A particle in a floor plan of eight rectangles

· A B ·
· C D E
F G H ·

The columns are 1, 1, 2 and 2 wide, and the rows, from the top, 2, 2 and 1 high. Bound the lowest eigenvalue λ of the continuum −∇² in the lettered region, with ψ = 0 on its walls. Which shared edges matter most to the lower bound?

Bounds are rounded outwards (lower ones down, upper ones up). Gaps and losses come from the printed bounds.

Enlarging the region lowers λ, so the enclosing 6×5 box gives λ ≥ π²(1/36 + 1/25) ≥ 0.6689. Rounding it into a disc of the same area 20 also lowers it (Faber–Krahn), so λ ≥ 2.4048²π/20 ≥ 0.9084. Along a wall-to-wall chord of length ℓ, the kinetic energy is at least π²/ℓ² per unit probability. Summed over the axis-parallel chords through a point, 1/ℓ² is 1/25 + 1/25 = 2/25 in C and D; 1/25 + 1/16 = 41/400 in G and H; 1/25 + 1/9 = 34/225 in A and B; 1/25 + 1/4 = 29/100 in E; 1/16 + 1 = 17/16 in F. So λ ≥ 2π²/25 ≥ 0.7895.

The inscribed 3×5 rectangle ABCDGH gives λ ≤ 34π²/225 ≤ 1.492. A better trial state mixes the normalized ground states of two rectangles, each extended by zero: u₁ on ABCDGH (3×5, level 1.492) and u₂ on CDE (5×2, level 2.863). Where they overlap, (∫uᵢuⱼ, ∫∇uᵢ·∇uⱼ) is (0.540, 0.427) for u₁u₂. These are rounded to the safe side, and ψ = 5u₁ + u₂ has ∫ψ² ≥ 31.4 and ∫|∇ψ|² ≤ 44.433, so λ ≤ 1.416.

Hersch's method gives each shared edge its own number p, and adds p∫ψ² over that edge to the energy on one side and −p∫ψ² on the other, which changes nothing in total. Each rectangle then separates into intervals with these Robin coefficients at their ends (∞ at walls), and λ is at least the lowest rectangle's level. The table gives each interval's two coefficients and its ground state, with rounded constants and coordinates measured within the rectangle, and adds up the exact levels, each rounded down.

rectangle | x ends: ground state | y ends: ground state | level ≥
A | (∞, −0.72): sin(0.891x) | (−0.18, ∞): sin(0.650(2−y)) | 0.794 + 0.423 = 1.217
B | (0.72, ∞): sin(1.08(2−x)) | (−0.46, ∞): sin(0.243(2−y)) | 1.165 + 0.059 = 1.224
C | (∞, −0.67): sin(0.963x) | (0.52, 0.18): cos(0.542y − 0.76) | 0.927 + 0.294 = 1.221
D | (0.67, 1.14): cos(0.818x − 0.69) | (0.99, 0.46): cos(0.742y − 0.93) | 0.668 + 0.549 = 1.217
E | (−1.14, ∞): sinh(1.11(2−x)) | (∞, ∞): sin(πy/2) | −1.241 + 2.467 = 1.226
F | (∞, −2.95): sinh(2.93x) | (∞, ∞): sin(πy) | −8.605 + 9.869 = 1.264
G | (2.95, −0.78): sinh(0.276x + 0.094) | (∞, −0.52): sin(1.14y) | −0.077 + 1.309 = 1.232
H | (0.78, ∞): sin(1.09(2−x)) | (∞, −0.99): sin(0.173y) | 1.198 + 0.029 = 1.227

Hence λ ≥ 1.217, set by A and D. Subdividing tightens this. Each row below uses the optimal p on its grid for the lower bound, and Rayleigh–Ritz with piecewise biquadratic functions for the upper one. Graded parts grow as 1:3:5:… from both ends.

parts per side | numbers p | functions | lower | upper | gap/upper | time
1 | 9 | 19 | 1.220 | 1.313 | 7.1% | 10 ms
2 equal | 50 | 101 | 1.238 | 1.301 | 4.8% | 20 ms
4 equal | 228 | 457 | 1.263 | 1.295 | 2.5% | 40 ms
8 equal | 968 | 1937 | 1.278 | 1.293 | 1.2% | 90 ms
8 graded | 968 | 1937 | 1.2844 | 1.2909 | 0.50% | 70 ms
16 graded | 3984 | 7969 | 1.2887 | 1.2906 | 0.15% | 0.4 s

The certificate's 1.217 closes 81% of the gap between Faber–Krahn's 0.9084 and the upper bound 1.2906.

The undivided rectangles give 1.220 with optimal p. Here one edge at a time is held at p = 0, a plain Neumann cut, and the others are re-optimized.

edge | size of its best p | λ ≥ | loss
D–E | 1.14 | 0.921 | 0.299
D–H | 0.99 | 0.976 | 0.244
C–D | 0.67 | 1.015 | 0.205
B–D | 0.46 | 1.052 | 0.168
A–B | 0.72 | 1.111 | 0.109
G–H | 0.78 | 1.201 | 0.019
F–G | 2.96 | 1.207 | 0.013
C–G | 0.52 | 1.210 | 0.010
A–C | 0.18 | 1.218 | 0.002

The largest p, 2.96 at F–G, isn't the most needed: its two rectangles hold 0.9% of the best trial state, and those of D–E hold 62%.